Forces and potentials from energy bounds for ¹A₁, ³T₂ and ¹T₂ in Li₄¹⁰⁺ (regular tetrahedron, R = 0.8 bohr)

Two electrons move in the continuum around fixed nuclei: Li(1), Li(2), Li(3) and Li(4) form a regular tetrahedron of edge R, where R = 0.8. In atomic units Ĥ = h₁ + h₂ + 1/r₁₂, with h = −∇²/2 − 3/r_Li(1) − 3/r_Li(2) − 3/r_Li(3) − 3/r_Li(4). Energies omit the nuclear repulsion, 6·9/0.8 = 67.5. The point group is Td, with Li(1) at (0.28, 0.28, 0.28), Li(2) at (−0.28, −0.28, 0.28), Li(3) at (0.28, −0.28, −0.28) and Li(4) at (−0.28, 0.28, −0.28). In each of the sectors ¹A₁ (totally symmetric), ³T₂ (transforming like z) and ¹T₂, the levels are E₀ ≤ E₁ ≤ …, with each multiplet counted once. What does an enclosure of E₀ prove about the exact state?

Bounds are rounded outwards (lower ones and ρ down, upper ones up), and the factor 2λ + 2c − s is rounded up. Relative widths come from the printed numbers.

Certified lower bounds on the levels of h include −18.475 (1a₁), −13.381 (1t₂), −8.430 (2a₁), −7.860 (2t₂) and −6.251 (3t₂). Their sums bound the levels of Ĥ, as the repulsion is positive. Bazley's projection, 1/r₁₂ ≥ (Q r₁₂ Q)⁻¹ with Q spanned by the pairs of 23 orbitals, restores part of it:

sector | some low configurations without repulsion | Bazley's E₀ ≥ | Bazley's E₁ ≥
¹A₁ | (1a₁)² −36.950, 1a₁ 2a₁ −26.905, (1t₂)² −26.762 | −35.229 | −25.794
³T₂ | 1a₁ 1t₂ −31.856, 1a₁ 2t₂ −26.335, 1a₁ 3t₂ −24.726 | −30.639 | −25.306
¹T₂ | 1a₁ 1t₂ −31.856, (1t₂)² −26.762, 1a₁ 2t₂ −26.335 | −30.140 | −25.522

A normalized ψ of K correlated Gaussians has λ = ⟨Ĥ⟩ and r = (Ĥ − λ)ψ. Even with half its kinetic energy, h is certified to stay above −23. So with T the electrons' kinetic energy and any s > 0, Ĥ + c ≥ (T + s)/2 for c = 46 + s/2. Given ρ ≤ E₁ and μ ≥ ⟨r|(Ĥ + c)⁻¹|r⟩, the weighted Temple inequality bounds λ − E₀ by ε = μ(ρ + c)/(ρ − λ). Where Bazley's bound on E₀ is closer, ε is the distance to that. The part χ of ψ orthogonal to the exact state lies above ρ and has ⟨χ|Ĥ − E₀|χ⟩ ≤ ε, so ‖χ‖² ≤ b = ε/(ρ − λ) and ⟨χ|T|χ⟩ ≤ τ = 2ε + (2λ + 2c − s)b. By hydrogen's inequality ⟨χ|1/r|χ⟩ ≤ ‖χ‖‖∇χ‖, its 1/r₁₂ is at most √(bτ), and its Σ1/r over both electrons twice that. For an operator A ≥ 0, √⟨A⟩ obeys the triangle inequality, so the exact mean lies between the two values (√⟨ψ|A|ψ⟩ ± √⟨χ|A|χ⟩)², once the larger is divided by 1 − b. Each step is rounded outwards, with μ covering the rounding of λ, and each ± has one more unit in its last digit for the rounding of the root before it. Each Σ1/r is averaged over equivalent centres.

¹A₁ has ρ = −25.794, s = 10 and c = 51. Some smaller bases give:

K | λ | μ | ε | b | τ | √(T in ψ) ± √τ | exact T
8 | −35.1444 | 0.0147 | 0.0397 | 0.00425 | 0.172 | 3.105 ± 0.416 | [7.2, 12.5]
16 | −35.14957 | 0.00177 | 0.00477 | 0.000510 | 0.0207 | 3.107 ± 0.145 | [8.7, 10.6]
32 | −35.150175 | 0.000162 | 0.000437 | 4.68×10⁻⁵ | 0.00189 | 3.1067 ± 0.0436 | [9.38, 9.93]

At K = 64 (52 s), λ = −35.1502288 and μ = 1.28×10⁻⁵. Rounding up, ε = 0.0000345, b = 0.0000345/9.3562288 = 3.69×10⁻⁶, τ = 2·0.0000345 + 21.70·3.69×10⁻⁶ = 0.000150 and √(bτ) = 2.36×10⁻⁵.

A | mean in ψ | its root ± √(bound in χ) | exact mean | relative width
T | 9.65194 | 3.1068 ± 0.0124 | [9.57, 9.73] | 1.7%
1/r₁₂ | 1.725120 | 1.31344 ± 0.00487 | [1.712, 1.738] | 1.5%
Σ1/r_Li(1) | 3.877274 | 1.96908 ± 0.00689 | [3.850, 3.905] | 1.4%

³T₂ has ρ = −25.306, s = 10 and c = 51. Some smaller bases give:

K | λ | μ | ε | b | τ | √(T in ψ) ± √τ | exact T
16 | −30.6154 | 0.00662 | 0.0236 | 0.00445 | 0.185 | 3.607 ± 0.432 | [10.0, 16.4]
32 | −30.61774 | 0.000903 | 0.00437 | 0.000823 | 0.0341 | 3.607 ± 0.186 | [11.7, 14.4]
64 | −30.618055 | 0.000126 | 0.000610 | 0.000115 | 0.00476 | 3.6068 ± 0.0691 | [12.51, 13.52]

At K = 128 (67 s), λ = −30.6180961 and μ = 1.91×10⁻⁵. Rounding up, ε = 0.0000924, b = 0.0000924/5.3120961 = 1.74×10⁻⁵, τ = 2·0.0000924 + 30.77·1.74×10⁻⁵ = 0.000721 and √(bτ) = 0.000113.

A | mean in ψ | its root ± √(bound in χ) | exact mean | relative width
T | 13.00917 | 3.6068 ± 0.0270 | [12.81, 13.21] | 3.1%
1/r₁₂ | 1.21836 | 1.1038 ± 0.0108 | [1.194, 1.243] | 4.0%
Σ1/r_Li(1) | 3.73714 | 1.9332 ± 0.0152 | [3.67, 3.80] | 3.5%

¹T₂ has ρ = −25.522, s = 10 and c = 51. Some smaller bases give:

K | λ | μ | ε | b | τ | √(T in ψ) ± √τ | exact T
16 | −30.0219 | 0.0150 | 0.0850 | 0.0189 | 0.775 | 3.566 ± 0.882 | [7, 21]
32 | −30.0274 | 0.00185 | 0.0105 | 0.00234 | 0.0958 | 3.567 ± 0.311 | [10.6, 15.1]
64 | −30.02803 | 0.000327 | 0.00185 | 0.000411 | 0.0169 | 3.567 ± 0.131 | [11.8, 13.7]

At K = 128 (60 s), λ = −30.028141 and μ = 4.78×10⁻⁵. Rounding up, ε = 0.000271, b = 0.000271/4.506141 = 6.02×10⁻⁵, τ = 2·0.000271 + 31.95·6.02×10⁻⁵ = 0.00247 and √(bτ) = 0.000386.

A | mean in ψ | its root ± √(bound in χ) | exact mean | relative width
T | 12.72220 | 3.5668 ± 0.0498 | [12.36, 13.09] | 5.7%
1/r₁₂ | 1.72224 | 1.3123 ± 0.0198 | [1.67, 1.78] | 6.4%
Σ1/r_Li(1) | 3.70605 | 1.9251 ± 0.0279 | [3.59, 3.82] | 6.2%

The total energy E is E₀ ∈ [λ − ε, λ] plus the centres' own 67.5. The virial theorem gives the force on a uniform stretch, −R dE/dR = E + ⟨T⟩:

state | E | E + ⟨T⟩ | dE/dR | the frame tends to
¹A₁ | [32.3497, 32.3498] | [41.9197, 42.0798] | [−52.60, −52.39] | expand
³T₂ | [36.8818, 36.8820] | [49.6918, 50.0920] | [−62.62, −62.11] | expand
¹T₂ | [37.4715, 37.4719] | [49.8315, 50.5619] | [−63.21, −62.28] | expand

The exact means are ordered (with overlapping ones in braces) as follows.
T: ¹A₁ < {¹T₂, ³T₂}
1/r₁₂: ³T₂ < {¹T₂, ¹A₁}
Σ1/r_Li(1): {¹T₂, ³T₂} < ¹A₁